Stretching zero-point energy of methylgermane

Consider the 7 bonds of methylgermane (SMILES [CH3][GeH3]), leaving out all other motion: 1 is C–Ge (1.968 Å, a = 1.46 Å⁻¹); 2, 3 and 4 are C–H (1.100 Å, a = 1.93 Å⁻¹); 5, 6 and 7 are Ge–H (1.545 Å, a = 1.45 Å⁻¹). With Δrᵢ a bond's extension and aᵢ its Morse parameter, let xᵢ = aᵢΔrᵢ ∈ ℝ, pᵢ = −i∂/∂xᵢ and yᵢ = 1 − exp(−xᵢ). Wilson's kinetic matrix and B3LYP/def2-SVP force constants, rounded and without couplings under 0.4%, give symmetric matrices g and f. In cm⁻¹, H = p·gp + y·fy, with

p·gp = 3.48p₁² + 67.5(p₂² + p₃² + p₄²) + 35.6(p₅² + p₆² + p₇²) − 2.8(p₁p₂ + p₁p₃ + p₁p₄) − 0.34(p₁p₅ + p₁p₆ + p₁p₇) − 3.3(p₂p₃ + p₂p₄ + p₃p₄) − 0.3(p₅p₆ + p₅p₇ + p₆p₇),
y·fy = 30900y₁² + 36100(y₂² + y₃² + y₄²) + 31600(y₅² + y₆² + y₇²) + 280(y₁y₂ + y₁y₃ + y₁y₄) + 700(y₁y₅ + y₁y₆ + y₁y₇).

Bound its lowest eigenvalue E. All claims are about this model, not about experiment.

Bounds, including any figure marked "at least", are rounded outwards (lower ones down, upper ones up); within lower bounds, ε and d·η/2 are rounded up, and the bonds' energies down. The percentages below come from the printed numbers.

Uncoupled, each bond would be a Morse oscillator with energy √(gᵢᵢfᵢᵢ) − gᵢᵢ/4, in all 327.051 + 3·1544.134 + 3·1051.741 = 8114.676. Since |2gᵢⱼpᵢpⱼ| ≤ ε(gᵢᵢpᵢ² + gⱼⱼpⱼ²) for ε = |gᵢⱼ|/√(gᵢᵢgⱼⱼ), and likewise for f, paying for the cross terms leaves the shares (0.676, 0.858, 0.858, 0.858, 0.974, 0.974, 0.974) of the gᵢᵢ and (0.949, 0.995, 0.995, 0.995, 0.988, 0.988, 0.988) of the fᵢᵢ. So E ≥ 262.06 + 3·1427.83 + 3·1031.79 = 7640.92, and with one quantum in bond 1 the next level is at least 8161.51.

Completing a square with any vector field F(x) gives p·gp ≥ div F − F·g⁻¹F. Take F = N(y − η) for a matrix N with diagonal d, so that div F = Σdᵢ(1 − yᵢ), and put η = f⁻¹d/2. What remains is a quadratic form, and

E ≥ tr N − d·η/2 whenever f − Nᵀg⁻¹N ⪰ 0.

For N = diag(230.4, 1482, 1482, 1482, 1053.1, 1053.1, 1053.1) that matrix has the pivots 15200, 2930, 2260, 364, 386, 290, 1.23, and E ≥ 7835.7 − 72.21. The choice N = √(gf) makes the matrix vanish. Its trace is half the sum of the harmonic frequencies 646.6, 2112.1, 2125.7, 2125.7, 3045.9, 3159.9, 3159.9, which before their rounding is at least 8187.981. It has d = (324.50, 1560.54, 1560.54, 1560.54, 1060.62, 1060.62, 1060.62) and η = (0.00439, 0.0216, 0.0216, 0.0216, 0.0167, 0.0167, 0.0167), whose unrounded values give d·η/2 ≤ 77.889.

From above, take the product of exp(−bᵢ(1 − mᵢ)xᵢ + bᵢyᵢ), with b = (94.23, 23.13, 23.13, 23.13, 29.79, 29.79, 29.79) and means ⟨y⟩ = m = (0.00444, 0.0216, 0.0216, 0.0216, 0.0167, 0.0167, 0.0167). Its energy is 4018.78 (kinetic) + 4018.35 (variances) + 77.81 (m·fm). Ritz's method multiplies it by polynomials in y. Each distance below is to the best opposite bound, 8110.1070 or 8110.1085, relative to the anharmonic correction 77.889.

method | bound | distance | time
N diagonal | ≥ 7763.49 | 445% | 20 ms
N on bonds that meet (31 entries) | ≥ 8110.010 | 0.13% | 50 ms
N full (49 entries) | ≥ 8110.092 | 0.021% | 20 ms
degree 0 (1 function) | ≤ 8115.0 | 6.3% | 60 ms
degree 2 (36 functions) | ≤ 8110.203 | 0.12% | 50 ms
degree 4 (330 functions) | ≤ 8110.1093 | 0.0030% | 70 ms
degree 6 (1716 functions) | ≤ 8110.1085 | 0.0019% | 100 ms

Temple's inequality, with the variance 0.07413 at degree 6 and the next level's bound 8161.51, gives E ≥ 8110.1070. That beats the full N. So 8110.1070 ≤ E ≤ 8110.1085 for methylgermane, and the uncoupled value is too high by at least 4.5.

Forcing some entries of N to zero, and maximizing its trace again, shows what the 5 kinds of pair with the largest |NᵢⱼNⱼᵢ| are worth; the loss is the fall in the lower bound. Couplings are relative to the geometric mean of the diagonal, and the correlation of the y's is the Ritz state's.

pairs | bonds | in g | in f | correlation | loss
(1,2) (1,3) (1,4) | C–Ge, C–H | −0.091 | 0.004 | −0.037 | 110
(2,3) (2,4) (3,4) | C–H, C–H | −0.024 | 0 | −0.012 | 110
(1,5) (1,6) (1,7) | C–Ge, Ge–H | −0.015 | 0.011 | −0.011 | 3.0
(5,6) (5,7) (6,7) | Ge–H, Ge–H | −0.004 | 0 | −0.002 | 13
(2,5) (3,6) (4,7) | C–H, Ge–H | 0 | 0 | 5×10⁻⁵ | <0.3

For other masses, recalculate the full N, and the Ritz value at degree 6 with b and m adapted to the new g. A deuteron on bond 2 makes g₂₂ = 36.37 and 7701.461 ≤ E ≤ 7701.481. A deuteron on bond 5 makes g₅₅ = 18.03 and 7808.604 ≤ E ≤ 7808.621. In this model deuterium therefore prefers bond 2 (C–H), by at least 100 cm⁻¹.

Gaps and ratios use the printed bounds unless stated. Intermediate decimals and uncertified values are each rounded from full precision. The final lower bound is from Temple's inequality.